Bazley's projection for a perturbed oscillator in four dimensions

(a) A particle in four dimensions has H = −∇² + V with V = V₀ + P, V₀ = 4r² and P = 2/(r² + 2)² (ħ²/2m = 1). E₀ is its lowest energy. Bound E₀ from below using only matrix elements of 1/P.
(b) As in (a), with P = 12/(r² + 2)².

Bounds are rounded outwards (lower ones down, upper ones up). Gaps and percentages come from the rounded numbers as printed.

(a) The ground state has no node, so work among radial states. Here ∇²ψ = ψ″ + 3ψ′/r, with weight r³.

With V₀ alone the levels are eₙ = 2(4n + 4), so E₀ ≥ 8. As P > 0, Cauchy–Schwarz gives P ≥ Σ|φᵢ⟩(M⁻¹)ᵢⱼ⟨φⱼ| over the first few eigenfunctions, with Mᵢⱼ = (φᵢ, φⱼ/P). This leaves all other levels unmoved. Here 1/P = r⁴/2 + 2r² + 2. In units of ‖φ₀‖², integrals are averages over e^(−2r²), with ⟨rⁿ⁺²⟩/⟨rⁿ⟩ = (n + 4)/4.

Start with φ₀ = e^(−r²):
  M₀₀ = ⟨2 + 2r² + r⁴/2⟩ = 2 + 2 + 3/4 = 19/4
The lowest level moves to 8 + 4/19 = 156/19, which is under e₁ = 16 and so bounds E₀.

Add φ₁ = (1 − r²)e^(−r²), of energy 16 and squared norm 1/2:
  M₀₁ = ⟨2 − 3r⁴/2 − r⁶/2⟩ = 2 − 9/4 − 3/2 = −7/4
  M₁₁ = ⟨2 − 2r² − 3r⁴/2 + r⁶ + r⁸/2⟩ = 2 − 2 − 9/4 + 3 + 15/4 = 9/2
On this span the operator is diag(e) + M⁻¹diag(‖φ‖²) = [[2416/293, 14/293], [28/293, 4726/293]]. Its characteristic equation 293E² − 7142E + 38968 = 0 has no root below 8.2451, which is under e₂ = 24 and so bounds E₀.

Upper bound. Take ψ = (2 + r²)φ with φ = e^(−5r²/4), where the prefactor cancels the denominator of P. Averaging over the normalized φ², ⟨rⁿ⁺²⟩/⟨rⁿ⟩ = (n + 4)/5, so ⟨r²⟩ = 4/5, ⟨r⁴⟩ = 24/25 and ⟨r⁶⟩ = 192/125. Then
  norm = ⟨r⁴ + 4r² + 4⟩ = 24/25 + 16/5 + 4 = 204/25
  kinetic = ⟨25r⁶/4 + 15r⁴ + 9r²⟩ = 48/5 + 72/5 + 36/5 = 156/5
  potential = ⟨4r⁶ + 16r⁴ + 16r² + 2⟩ = 768/125 + 384/25 + 64/5 + 2 = 4538/125
and E₀ ≤ (156/5 + 4538/125)/(204/25) = 4219/510 < 8.2726.

So 8.2451 ≤ E₀ ≤ 8.2726, a gap of 11% of the shift that P causes (0.253). Numerically (uncertified) E₀ ≈ 8.25275. On the same scale the lower bounds 8.0000, 8.2105 and 8.2451 miss it by 100%, 17% and 3.0%, and the upper by 7.8%.

(b) With V₀ alone the levels are eₙ = 2(4n + 4), so E₀ ≥ 8. Here 1/P = r⁴/12 + r²/3 + 1/3.

Start with φ₀ = e^(−r²):
  M₀₀ = ⟨1/3 + r²/3 + r⁴/12⟩ = 1/3 + 1/3 + 1/8 = 19/24
The lowest level moves to 8 + 24/19 = 176/19, which is under e₁ = 16 and so bounds E₀.

Add φ₁ = (1 − r²)e^(−r²), of energy 16 and squared norm 1/2:
  M₀₁ = ⟨1/3 − r⁴/4 − r⁶/12⟩ = 1/3 − 3/8 − 1/4 = −7/24
  M₁₁ = ⟨1/3 − r²/3 − r⁴/4 + r⁶/6 + r⁸/12⟩ = 1/3 − 1/3 − 3/8 + 1/2 + 5/8 = 3/4
On this span the operator is diag(e) + M⁻¹diag(‖φ‖²) = [[2776/293, 84/293], [168/293, 4916/293]]. Its characteristic equation 293E² − 7692E + 46528 = 0 has no root below 9.451, which is under e₂ = 24 and so bounds E₀.

Upper bound. Take ψ = (2 + r²)φ with φ = e^(−6r²/5), where the prefactor cancels the denominator of P. Averaging over the normalized φ², ⟨rⁿ⁺²⟩/⟨rⁿ⟩ = 5(n + 4)/24, so ⟨r²⟩ = 5/6, ⟨r⁴⟩ = 25/24 and ⟨r⁶⟩ = 125/72. Then
  norm = ⟨r⁴ + 4r² + 4⟩ = 25/24 + 10/3 + 4 = 67/8
  kinetic = ⟨144r⁶/25 + 336r⁴/25 + 196r²/25⟩ = 10 + 14 + 98/15 = 458/15
  potential = ⟨4r⁶ + 16r⁴ + 16r² + 12⟩ = 125/18 + 50/3 + 40/3 + 12 = 881/18
and E₀ ≤ (458/15 + 881/18)/(67/8) = 28612/3015 < 9.490.

So 9.451 ≤ E₀ ≤ 9.490, a gap of 2.6% of the shift that P causes (1.48). Numerically (uncertified) E₀ ≈ 9.4835. On the same scale the lower bounds 8.000, 9.263 and 9.451 miss it by 100%, 15% and 2.2%, and the upper by 0.44%.